Magnetization steps of spins 3/2 on a ring of 8 with third-neighbour bonds

All 8 sites have spin s = 3/2. H = Σ J Sᵢ·Sⱼ over 16 bonds:
J = 1 on 1–2, 1–4, 1–6, 1–8, 2–3, 2–5, 2–7, 3–4, 3–6, 3–8, 4–5, 4–7, 5–6, 5–8, 6–7, 7–8
Bound the lowest energy E(S) of each total spin. With M the total Sᶻ, which M are provably the ground state's in H − hM?

Bounds on E(S) are rounded outwards (lower ones down, upper ones up). Gaps, steps and percentages come from the printed numbers.

The polarized state has E(12) = 16×2.25 = 36. A magnon Σ uᵢS⁻ᵢ lowers this by ε if εuᵢ = Σⱼ J sⱼ(uᵢ − uⱼ). Here Σⱼ J sⱼ is 6 on every site, which leads to ε(ε − 6)⁶(ε − 12) = 0. The largest ε is 12. With each spin split into 2s spins 1/2, magnons are bosons whose hard cores and SᶻSᶻ repulsion (J > 0) only raise the energy, so E(12 − k) ≥ 36 − 12k, and ε is the saturation field. A mode with this ε has u = 1 on {1,3,5,7} and −1 on {2,4,6,8}.

For S = 7, split H − 7M into solvable pieces, whose minima add up to a lower bound. S(A) sums the spins on the sites A, and a ⊗ b → c gives the sizes of two spins and of their sum. M′ is a piece's own M:
  S(1,3,5,7)·S(2,4,6,8) − 7M′ is least at 6 ⊗ 6 → 6: −21 − 7×6 = −63
The pieces' fields total 7 on every site. The sum is −63, so at M = S, E(S) ≥ −63 + 7S.

A moment bound minimizes ⟨H⟩ requiring only ⟨O†O⟩ ≥ 0 for spin polynomials O of a given degree (at degree 3, scalars and vectors on connected sites), and that S² acts as S(S+1) in the moments used. From degree 2 it also uses two facts about a sector's lowest state: ⟨[H, Sᵢ·Sⱼ×Sₖ]⟩ = 0, and ⟨[O, [H, O]]⟩ ≥ 0 for O = Σ c Sᵢ·Sⱼ. At S = 7 the sizes are 2 (<0.1 s), 11 (<0.1 s) and 34 (<0.1 s) moments. Certified bounds on E(S), with the pieces retuned for each S:
S | multiplets | magnons ≥ | pieces ≥ | degree 1 ≥ | degree 2 ≥ | degree 3 ≥ | trial ≤
11 | 7 | 24.000 | 24.000 | 5.999 | 23.999 | 23.999 | 24.000
10 | 28 | 12.000 | 13.000 | −5.001 | 12.999 | 12.999 | 13.001
9 | 84 | 0.000 | 3.000 | −15.001 | 2.999 | 2.999 | 3.001
8 | 202 | −12.000 | −6.000 | −24.001 | −6.001 | −6.001 | −5.999
7 | 406 | −24.000 | −14.000 | −32.001 | −14.001 | −14.001 | −13.999
6 | 700 | −36.000 | −21.000 | −39.001 | −21.001 | −21.001 | −20.999
5 | 1044 | −48.000 | −27.000 | −45.001 | −27.001 | −27.001 | −26.999
4 | 1351 | −60.000 | −32.000 | −50.001 | −32.001 | −32.001 | −31.999
3 | 1505 | −72.000 | −36.000 | −54.001 | −36.001 | −36.001 | −35.999
2 | 1400 | −84.000 | −39.000 | −57.001 | −39.001 | −39.001 | −38.999
1 | 1000 | −96.000 | −41.000 | −59.001 | −41.001 | −41.001 | −40.999
0 | 364 | −108.000 | −42.000 | −60.001 | −42.001 | −42.001 | −41.999

Relative to the spectrum's width, about 36 + 41.999 = 77.999, the worst gaps to the trial energies are 85% for magnons (at S = 0), mere rounding for pieces, 23% for degree 1 (at S = 0), mere rounding for degree 2 and mere rounding for degree 3.

M = S is lowest wherever its trial energy − hS is below the lower bound − hS′ of every other spin S′. That proves these steps below saturation:
  M = 0 between h = 0 and −41 + 41.999 = 0.999
  M = 1 between h = −40.999 + 42 = 1.001 and −39 + 40.999 = 1.999
  M = 2 between h = −38.999 + 41 = 2.001 and −36 + 38.999 = 2.999
  M = 3 between h = −35.999 + 39 = 3.001 and −32 + 35.999 = 3.999
  M = 4 between h = −31.999 + 36 = 4.001 and −27 + 31.999 = 4.999
  M = 5 between h = −26.999 + 32 = 5.001 and −21 + 26.999 = 5.999
  M = 6 between h = −20.999 + 27 = 6.001 and −14 + 20.999 = 6.999
  M = 7 between h = −13.999 + 21 = 7.001 and −6 + 13.999 = 7.999
  M = 8 between h = −5.999 + 14 = 8.001 and 3 + 5.999 = 8.999
  M = 9 between h = 3.001 + 6 = 9.001 and 13 − 3.001 = 9.999
  M = 10 between h = 13.001 − 3 = 10.001 and 24 − 13.001 = 10.999
  M = 11 between h = 24 − 13 = 11 and 36 − 24 = 12
The widest of these, at 11/12 of the full M, spans 8.3% of the saturation field. The graph is bipartite, so Lieb–Mattis gives S = 0 at h = 0 without any numerics.